Barta and Temple with polynomials for a quartic potential in a disc

(a) A particle in the unit disc, with ψ = 0 on the boundary, has H = −∇² + V with V = −2r⁴ (ħ²/2m = 1). E₀ is its lowest energy with angular momentum ℓ = 1. Enclose E₀.
(b) As in (a), with V = −4r⁴.
(c) As in (a), with V = −20r⁴.

Bounds are rounded outwards (lower ones down, upper ones up), the second level without V is rounded down, and energy variances are rounded up. Gaps and percentages come from the rounded numbers as printed.

(a) Writing ψ = re^(iθ)f(r) makes f a radial function in 4 dimensions, with ∇²f = f″ + 3f′/r and weight r³.

If f > 0 inside, Barta's inequality gives E₀ ≥ inf U, where U = Hf/f.

For f = (1 − r²)(1 − r²/2) = 1 − 3r²/2 + r⁴/2, Hf = 12 − 12r² − 2r⁴ + 3r⁶ − r⁸, and
  (2 − r²)(U − 12) = 12r² − 4r⁴ + 2r⁶ = 2r²(r² − 1)² + 10r² ≥ 0
so E₀ ≥ 12.

For f = (1 − r²)(1 − 31r²/40 + 9r⁴/40) = 1 − 71r²/40 + r⁴ − 9r⁶/40, Hf = 71/5 − 24r² + 44r⁴/5 + 71r⁶/20 − 2r⁸ + 9r¹⁰/20, and
  (1 − r)(1 + r)(40 − 31r² + 9r⁴)(U − 113/8) = 3 + 343r²/8 − 213r⁴ + 2153r⁶/8 − 80r⁸ + 18r¹⁰ = (r² − 1/2)²[18r²(r² − 31/18)² + 39/64 + 10745r²/72] + (289/64)(r² − 27/34)² ≥ 0
so E₀ ≥ 113/8 = 14.125.

Without V the second level of this sector is j² > 49, with j the second zero of the Bessel function of order 1. As
  V + 2 = 2 − 2r⁴ = (1 − r²)(2 + 2r²) ≥ 0
H's second level is E₁ ≥ 49 − 2 = 47 = ρ. If E₁ ≥ ρ, then (H − E₀)(H − ρ) ≥ 0, so a state of mean energy η < ρ and variance σ² gives Temple's bounds η − σ²/(ρ − η) ≤ E₀ ≤ η.

For f = 1 − 9r²/5 + r⁴ − r⁶/5, (H − 14)f = 2/5 + 6r²/5 − 32r⁴/5 + 32r⁶/5 − 2r⁸ + 2r¹⁰/5. Averaging over the normalized measure, ⟨rⁿ⟩ = 4/(n + 4). Then
  ‖f‖² = ⟨1 − 18r²/5 + 131r⁴/25 − 4r⁶ + 43r⁸/25 − 2r¹⁰/5 + r¹²/25⟩ = 1 − 12/5 + 131/50 − 8/5 + 43/75 − 4/35 + 1/100 = 187/2100
  (f, (H − 14)f) = ⟨2/5 + 12r²/25 − 204r⁴/25 + 476r⁶/25 − 504r⁸/25 + 292r¹⁰/25 − 4r¹² + 4r¹⁴/5 − 2r¹⁶/25⟩ = 2/5 + 8/25 − 102/25 + 952/125 − 168/25 + 584/175 − 1 + 8/45 − 2/125 = 11/315
  ‖(H − 14)f‖² = ⟨4/25 + 24r²/25 − 92r⁴/25 − 256r⁶/25 + 1368r⁸/25 − 432r¹⁰/5 + 1688r¹²/25 − 768r¹⁴/25 + 228r¹⁶/25 − 8r¹⁸/5 + 4r²⁰/25⟩ = 4/25 + 16/25 − 46/25 − 512/125 + 456/25 − 864/35 + 422/25 − 512/75 + 228/125 − 16/55 + 2/75 = 302/9625
so η = 14 + (11/315)/(187/2100) = 734/51 and σ² = (302/9625)/(187/2100) − (20/51)² < 0.199. Thus E₀ ≥ 734/51 − 0.199/(47 − 734/51) > 14.3860.

So 14.3860 ≤ E₀ ≤ 14.3922, a gap of 0.042% of the kinetic energy (14.7). Numerically (uncertified) E₀ ≈ 14.38880. On the same scale the lower bounds 12.0000, 14.1250 and 14.3860 miss it by 16%, 1.8% and 0.019%, and the upper by 0.023%.

(b) For f = (1 − r²)(1 − r²/2) = 1 − 3r²/2 + r⁴/2, Hf = 12 − 12r² − 4r⁴ + 6r⁶ − 2r⁸, and
  (2 − r²)(U − 12) = 12r² − 8r⁴ + 4r⁶ = 4r²(r² − 1)² + 8r² ≥ 0
so E₀ ≥ 12.

For f = (1 − r²)(1 − 11r²/15 + 11r⁴/60) = 1 − 26r²/15 + 11r⁴/12 − 11r⁶/60, Hf = 208/15 − 22r² + 24r⁴/5 + 104r⁶/15 − 11r⁸/3 + 11r¹⁰/15, and
  (1 − r)(1 + r)(60 − 44r² + 11r⁴)(U − 346/25) = 8/5 + 2984r²/25 − 2366r⁴/5 + 14206r⁶/25 − 220r⁸ + 44r¹⁰ = r²(r² − 3/5)²[44(r² − 19/10)² + 4823/25] + (1138/125)(r² − 2/5)² + 448/3125 + 6r²/625 ≥ 0
so E₀ ≥ 346/25 = 13.84.

As
  V + 4 = 4 − 4r⁴ = (1 − r²)(4 + 4r²) ≥ 0
H's second level is E₁ ≥ 49 − 4 = 45 = ρ.

For f = 1 − 7r²/4 + 11r⁴/12 − r⁶/6, (H − 14)f = 5r²/2 − 53r⁴/6 + 28r⁶/3 − 11r⁸/3 + 2r¹⁰/3. Averaging over the normalized measure, ⟨rⁿ⟩ = 4/(n + 4). Then
  ‖f‖² = ⟨1 − 7r²/2 + 235r⁴/48 − 85r⁶/24 + 205r⁸/144 − 11r¹⁰/36 + r¹²/36⟩ = 1 − 7/3 + 235/96 − 17/12 + 205/432 − 11/126 + 1/144 = 557/6048
  (f, (H − 14)f) = ⟨5r²/2 − 317r⁴/24 + 325r⁶/12 − 2053r⁸/72 + 154r¹⁰/9 − 73r¹²/12 + 11r¹⁴/9 − r¹⁶/9⟩ = 5/3 − 317/48 + 65/6 − 2053/216 + 44/9 − 73/48 + 22/81 − 1/45 = 7/810
  ‖(H − 14)f‖² = ⟨25r⁴/4 − 265r⁶/6 + 4489r⁸/36 − 1649r¹⁰/9 + 1397r¹²/9 − 722r¹⁴/9 + 233r¹⁶/9 − 44r¹⁸/9 + 4r²⁰/9⟩ = 25/8 − 53/3 + 4489/108 − 3298/63 + 1397/36 − 1444/81 + 233/45 − 8/9 + 2/27 = 347/22680
so η = 14 + (7/810)/(557/6048) = 117754/8355 and σ² = (347/22680)/(557/6048) − (784/8355)² < 0.158. Thus E₀ ≥ 117754/8355 − 0.158/(45 − 117754/8355) > 14.0887.

So 14.0887 ≤ E₀ ≤ 14.0939, a gap of 0.035% of the kinetic energy (14.7). Numerically (uncertified) E₀ ≈ 14.09129. On the same scale the lower bounds 12.0000, 13.8400 and 14.0887 miss it by 14%, 1.7% and 0.018%, and the upper by 0.018%.

(c) For f = (1 − r²)(1 − 3r²/8) = 1 − 11r²/8 + 3r⁴/8, Hf = 11 − 9r² − 20r⁴ + 55r⁶/2 − 15r⁸/2, and
  (1 − r)(1 + r)(8 − 3r²)(U − 65/6) = 4/3 + 283r²/6 − 385r⁴/2 + 220r⁶ − 60r⁸ = r²(r² − 7/12)²(150 − 60r²) + (35/12)(r² − 93/140)² + 311/6720 ≥ 0
so E₀ ≥ 65/6 > 10.8333.

As
  V + 20 = 20 − 20r⁴ = (1 − r²)(20 + 20r²) ≥ 0
H's second level is E₁ ≥ 49 − 20 = 29 = ρ.

For f = 1 − 5r²/4 + r⁴/12 + r⁶/6, (H − 12)f = −2 + 13r² − 29r⁴ + 23r⁶ − 5r⁸/3 − 10r¹⁰/3. Averaging over the normalized measure, ⟨rⁿ⟩ = 4/(n + 4). Then
  ‖f‖² = ⟨1 − 5r²/2 + 83r⁴/48 + r⁶/8 − 59r⁸/144 + r¹⁰/36 + r¹²/36⟩ = 1 − 5/3 + 83/96 + 1/20 − 59/432 + 1/126 + 1/144 = 3817/30240
  (f, (H − 12)f) = ⟨−2 + 31r²/2 − 545r⁴/12 + 60r⁶ − 92r⁸/3 − 25r¹⁰/6 + 283r¹²/36 − 5r¹⁴/9 − 5r¹⁶/9⟩ = −2 + 31/3 − 545/24 + 24 − 92/9 − 25/21 + 283/144 − 10/81 − 1/9 = −517/9072
  ‖(H − 12)f‖² = ⟨4 − 52r² + 285r⁴ − 846r⁶ + 4337r⁸/3 − 1364r¹⁰ + 539r¹² + 350r¹⁴/3 − 1355r¹⁶/9 + 100r¹⁸/9 + 100r²⁰/9⟩ = 4 − 104/3 + 285/2 − 1692/5 + 4337/9 − 2728/7 + 539/4 + 700/27 − 271/9 + 200/99 + 50/27 = 69/1540
so η = 12 + (−517/9072)/(3817/30240) = 12022/1041 and σ² = (69/1540)/(3817/30240) − (470/1041)² < 0.152. Thus E₀ ≥ 12022/1041 − 0.152/(29 − 12022/1041) > 11.5398.

So 11.5398 ≤ E₀ ≤ 11.5486, a gap of 0.059% of the kinetic energy (14.9). Numerically (uncertified) E₀ ≈ 11.54627. On the same scale the lower bounds 10.8333 and 11.5398 miss it by 4.8% and 0.043%, and the upper by 0.016%.